Pair creation of bosons on a graph of six sites and six bonds

The a are boson annihilation operators. Enclose the lowest eigenvalue E₀ of
  (a) H = 7a₁†a₁ + 7a₂†a₂ + 7a₃†a₃ + 7a₄†a₄ + 7a₅†a₅ + 7a₆†a₆ + (a₁a₂ + a₂a₃ + a₂a₄ + a₄a₅ + a₄a₆ + a₅a₆ + h.c.)
  (b) H = 12a₁†a₁ + 8a₂†a₂ + 12a₃†a₃ + 8a₄†a₄ + 8a₅†a₅ + 8a₆†a₆ + (3a₁a₂ + 3a₂a₃ + a₂a₄ + a₄a₅ + a₄a₆ + 3a₅a₆ + h.c.)
  (c) H = 10a₁†a₁ + 10a₂†a₂ + 10a₃†a₃ + 9a₄†a₄ + 7a₅†a₅ + 7a₆†a₆ − (2a₁a₂ + 2a₂a₃ + 2a₂a₄ − a₄a₅ − a₄a₆ + 2a₅a₆ + h.c.)

Bounds are rounded outwards (lower ones down, upper ones up). Percentages come from the rounded numbers as printed.

(a) Write |A|² for A†A, and share each pair term between the squares of its two sites:
  |12a₁ + a₂†|² = 1 + 144a₁†a₁ + a₂†a₂ + (12a₁a₂ + h.c.)
  |a₁† + 12a₂ + a₃† + a₄†|² = 3 + a₁†a₁ + 144a₂†a₂ + a₃†a₃ + a₄†a₄ + (12a₁a₂ + a₃†a₁ + a₄†a₁ + 12a₂a₃ + 12a₂a₄ + a₄†a₃ + h.c.)
  |a₂† + 12a₃|² = 1 + a₂†a₂ + 144a₃†a₃ + (12a₂a₃ + h.c.)
  |a₂† + 12a₄ + a₅† + a₆†|² = 3 + a₂†a₂ + 144a₄†a₄ + a₅†a₅ + a₆†a₆ + (12a₂a₄ + a₅†a₂ + a₆†a₂ + 12a₄a₅ + 12a₄a₆ + a₆†a₅ + h.c.)
  |a₄† + 12a₅ + a₆†|² = 2 + a₄†a₄ + 144a₅†a₅ + a₆†a₆ + (12a₄a₅ + a₆†a₄ + 12a₅a₆ + h.c.)
  |a₄† + a₅† + 12a₆|² = 2 + a₄†a₄ + a₅†a₅ + 144a₆†a₆ + (a₅†a₄ + 12a₄a₆ + 12a₅a₆ + h.c.)
Subtracting these from H with weights 1/24, 1/24, 1/24, 1/24, 1/24, 1/24 leaves R, where
  24R = −12 + 23a₁†a₁ + 21a₂†a₂ + 23a₃†a₃ + 21a₄†a₄ + 22a₅†a₅ + 22a₆†a₆ − (a₃†a₁ + a₄†a₁ + a₅†a₂ + a₆†a₂ + a₄†a₃ + a₅†a₄ + a₆†a₄ + a₆†a₅ + h.c.).
Its quadratic part is diagonally dominant, hence nonnegative, so E₀ ≥ −1/2 = −0.5.

For an upper bound, take (14 − a₁†a₂† − a₂†a₃† − a₂†a₄† − a₄†a₅† − a₄†a₆† − a₅†a₆†)|0⟩. With amplitudes v₀ and vᵢⱼ, pair couplings g and frequencies ω, the energy is 2v₀Σ gᵢⱼvᵢⱼ + Σ (ωᵢ + ωⱼ)vᵢⱼ² over the squared norm. So ⟨H⟩ = [28·(−6) + 14 + 14 + 14 + 14 + 14 + 14]/202 = −42/101 ≤ −0.4158.

Hence −0.5 ≤ E₀ ≤ −0.4158, a gap of 20% of the trial energy's depth below the vacuum (at 0). Numerically (uncertified) E₀ ≈ −0.4370, so the lower bound has 75% of the slack.

(b) Take
  |11a₁ + 2a₂†|² = 4 + 121a₁†a₁ + 4a₂†a₂ + (22a₁a₂ + h.c.)
  |2a₁† + 14a₂ + 2a₃† + a₄†|² = 9 + 4a₁†a₁ + 196a₂†a₂ + 4a₃†a₃ + a₄†a₄ + (28a₁a₂ + 4a₃†a₁ + 2a₄†a₁ + 28a₂a₃ + 14a₂a₄ + 2a₄†a₃ + h.c.)
  |2a₂† + 11a₃|² = 4 + 4a₂†a₂ + 121a₃†a₃ + (22a₂a₃ + h.c.)
  |a₂† + 14a₄ + a₅† + a₆†|² = 3 + a₂†a₂ + 196a₄†a₄ + a₅†a₅ + a₆†a₆ + (14a₂a₄ + a₅†a₂ + a₆†a₂ + 14a₄a₅ + 14a₄a₆ + a₆†a₅ + h.c.)
  |a₄† + 14a₅ + 3a₆†|² = 10 + a₄†a₄ + 196a₅†a₅ + 9a₆†a₆ + (14a₄a₅ + 3a₆†a₄ + 42a₅a₆ + h.c.)
  |a₄† + 3a₅† + 14a₆|² = 10 + a₄†a₄ + 9a₅†a₅ + 196a₆†a₆ + (3a₅†a₄ + 14a₄a₆ + 42a₅a₆ + h.c.)
Subtracting these from H with weights 1/11, 1/28, 1/11, 1/28, 1/28, 1/28 leaves R, where
  308R = −576 + 264a₁†a₁ + 73a₂†a₂ + 264a₃†a₃ + 275a₄†a₄ + 198a₅†a₅ + 198a₆†a₆ − (44a₃†a₁ + 22a₄†a₁ + 11a₅†a₂ + 11a₆†a₂ + 22a₄†a₃ + 33a₅†a₄ + 33a₆†a₄ + 11a₆†a₅ + h.c.).
Its quadratic part is diagonally dominant, hence nonnegative, so E₀ ≥ −144/77 ≥ −1.8702.

For an upper bound, take (16 − 2a₁†a₂† − 2a₂†a₃† − a₂†a₄† − a₄†a₅† − a₄†a₆† − 3a₅†a₆†)|0⟩. So ⟨H⟩ = [32·(−24) + 20·4 + 20·4 + 16 + 16 + 16 + 16·9]/276 = −104/69 ≤ −1.5072.

Hence −1.8702 ≤ E₀ ≤ −1.5072, a gap of 24% of the trial energy's depth below the vacuum (at 0). Numerically E₀ ≈ −1.7362, so the upper bound has 63% of the slack.

(c) Take
  |9a₁ − a₂†|² = 1 + 81a₁†a₁ + a₂†a₂ − (9a₁a₂ + h.c.)
  |−a₁† + 9a₂ − a₃† − a₄†|² = 3 + a₁†a₁ + 81a₂†a₂ + a₃†a₃ + a₄†a₄ − (9a₁a₂ − a₃†a₁ − a₄†a₁ + 9a₂a₃ + 9a₂a₄ − a₄†a₃ + h.c.)
  |−a₂† + 9a₃|² = 1 + a₂†a₂ + 81a₃†a₃ − (9a₂a₃ + h.c.)
  |−2a₂† + 16a₄ + a₅† + a₆†|² = 6 + 4a₂†a₂ + 256a₄†a₄ + a₅†a₅ + a₆†a₆ − (32a₂a₄ + 2a₅†a₂ + 2a₆†a₂ − 16a₄a₅ − 16a₄a₆ − a₆†a₅ + h.c.)
  |a₄† + 12a₅ − 2a₆†|² = 5 + a₄†a₄ + 144a₅†a₅ + 4a₆†a₆ + (12a₄a₅ − 2a₆†a₄ − 24a₅a₆ + h.c.)
  |a₄† − 2a₅† + 12a₆|² = 5 + a₄†a₄ + 4a₅†a₅ + 144a₆†a₆ − (2a₅†a₄ − 12a₄a₆ + 24a₅a₆ + h.c.)
Subtracting these from H with weights 1/9, 1/9, 1/9, 1/32, 1/24, 1/24 leaves R, where
  288R = −334 + 256a₁†a₁ + 188a₂†a₂ + 256a₃†a₃ + 232a₄†a₄ + 231a₅†a₅ + 231a₆†a₆ − (32a₃†a₁ + 32a₄†a₁ − 18a₅†a₂ − 18a₆†a₂ + 32a₄†a₃ − 24a₅†a₄ − 24a₆†a₄ + 9a₆†a₅ + h.c.).
Its quadratic part is diagonally dominant, hence nonnegative, so E₀ ≥ −167/144 ≥ −1.1598.

For an upper bound, take (13 + a₁†a₂† + a₂†a₃† + a₂†a₄† − a₄†a₅† − a₄†a₆† + 2a₅†a₆†)|0⟩. So ⟨H⟩ = [26·(−12) + 20 + 20 + 19 + 16 + 16 + 14·4]/178 = −165/178 ≤ −0.9269.

Hence −1.1598 ≤ E₀ ≤ −0.9269, a gap of 25% of the trial energy's depth below the vacuum (at 0). Numerically E₀ ≈ −1.0575, so the upper bound has 56% of the slack.